Closed-form bounds for a C₂₀H₁₄ hydrocarbon with four hexagons in the Hubbard model

The molecule is C₂₀H₁₄, with the SMILES C=C1C=CC2=C3C(=CC=C2C2=CC=CC=C2)C=CC=C13. Its 20 carbons, numbered in that order, have one π orbital each, and the 23 bonds are 1–2–…–16, 17–18–19–20, 2–20, 5–10, 6–20, 7–17 and 11–16. The Hamiltonian is H = −t Σ hᵢⱼ + U Σ nᵢ↑nᵢ↓, where hᵢⱼ = Σσ (c†ᵢσ cⱼσ + h.c.) hops along a bond. Here t = 1 and U = 8, so energies are in units of t.

We bracket E₀, the lowest energy of this finite lattice model with 20 π electrons, from the bond graph and its spectrum. Working figures are rounded, while bounds come from interval arithmetic.

Bounds are rounded outwards (lower ones down, upper ones up), and working figures to the nearest. Gaps and percentages come from the printed bounds, and a percentage after “at least” is rounded down.

The graph is bipartite, with the 10 atoms 1, 3, 5, 7, 9, 11, 13, 15, 18 and 20 on one sublattice and 10 on the other, so by Lieb's theorem the ground state has spin 0. Its adjacency matrix A has no zero eigenvalues, and the eigenvalues are ±x, where y = x² solves y¹⁰ − 23y⁹ + 220y⁸ − … + 36 = 0. So x = 2.52105, 2.15741, 1.83344, 1.73205, 1.24228, 1.16608, 1 (twice), 0.79673 and 0.30099. Dropping the repulsion gives E₀ ≥ −2Σx ≥ −27.501.

At half filling the repulsion equals 4Σ(nᵢ − 1)². Shared equally among each atom's bonds, it leaves 23 dimers, whose lowest states are singlets at w/2 − √(w²/4 + 4), with w the mean of 8/degree over the two ends.

degrees | bonds | w | energy ≥
1 and 3 | 1 | 16/3 | −0.6667
2 and 2 | 8 | 4 | −0.8285
2 and 3 | 8 | 10/3 | −0.9368
3 and 3 | 6 | 8/3 | −1.0704

These add up to −21.2115. Give each atom all of its repulsion and half of each hop. Its d neighbours act as one orbital with hopping √d/2, so that star's lowest energy is 2 − √(4 + d). With one of degree 1, 12 of degree 2 and seven of degree 3, E₀ ≥ −0.2361 − 12×0.4495 − 7×0.6458 = −10.1507.

Langer and Mattis's bound splits H − 40 by spin, into two copies of Tσ + 2Σsᵢ(nᵢσ − ½), where Tσ is one spin's hopping and sᵢ = 2nᵢ,−σ − 1 = ±1 is conserved. With s the diagonal matrix of those signs, each is at least −½tr√(A² + 4 − 2(As + sA)). Changing sign on one sublattice reverses only the last term, so by concavity it can be dropped:
E₀ ≥ 40 − tr√(A² + 4) ≈ 40 − 2(3.2180 + 2.9418 + 2.7132 + 2.6458 + 2.3544 + 2.3151 + 2×2.2361 + 2.1529 + 2.0225) = −9.6718, and the certified bound is E₀ ≥ −9.672.

For upper bounds, let the two spins fill the negative levels of −A with opposite staggered potentials ±Δ. At Δ = 3.7, with ω = √(x² + Δ²), each eigenvalue ±x contributes −x²/ω to the hopping energy and Δ/ω to the total staggered moment.

x | eigenvalues | ω | x²/ω | Δ/ω
2.52105 | 2 | 4.47724 | 1.41956 | 0.82640
2.15741 | 2 | 4.28304 | 1.08671 | 0.86387
1.83344 | 2 | 4.12935 | 0.81405 | 0.89602
1.73205 | 2 | 4.08534 | 0.73433 | 0.90568
1.24228 | 2 | 3.90298 | 0.39541 | 0.94799
1.16608 | 2 | 3.87940 | 0.35050 | 0.95376
1.00000 | 4 | 3.83275 | 0.26091 | 0.96536
0.79673 | 2 | 3.78481 | 0.16772 | 0.97759
0.30099 | 2 | 3.71222 | 0.02440 | 0.99671

The hopping energy is −11.02900, and the moment per atom is m = 0.929874. Each atom's double occupancy is (1 − mᵢ²)/4, and uneven moments only lower the total, so this spin-density wave's repulsion is at most 40(1 − m²) ≈ 5.41337, and E₀ ≤ −5.615. A self-consistent unrestricted determinant reaches −5.625, with |n↑ − n↓| = 0.97 (1), 0.94 (3, 4, 8, 9, 12, 13, 14, 15, 16, 17, 18, 19) and 0.91 (2, 5, 6, 7, 10, 11, 20) on the atoms in brackets.

A product of singlets puts the six-electron ground state on the hexagons {5, 6, 7, 8, 9, 10} and {11, 12, 13, 14, 15, 16} (at most −2.0481 each) and the two-electron one on 1–2, 3–4, 17–18 and 19–20 (4 − √20 = −0.4721 each). The other seven bonds average to zero, so E₀ ≤ −5.984.

With the product of singlets, −9.672 ≤ E₀ ≤ −5.984, a gap of 62% of that state's binding energy from separate atoms. A matrix-product state of bond dimension 200 reaches −7.275, so at least 35% of that gap is on the upper side. Redoing the closed-form constructions at other U, with Δ retuned (to 0, the free determinant, for U ≤ 1), gives:

U | E₀ ≥ | ≤ spin-density wave | ≤ product of singlets | gap to the best of these
0.5 | −25.158 | −25.000 | −21.612 | 0.63%
1 | −23.107 | −22.500 | −19.448 | 2.7%
2 | −19.713 | −17.501 | −15.763 | 13%
4 | −14.922 | −10.555 | −10.651 | 40%
16 | −5.447 | −2.857 | −3.105 | 75%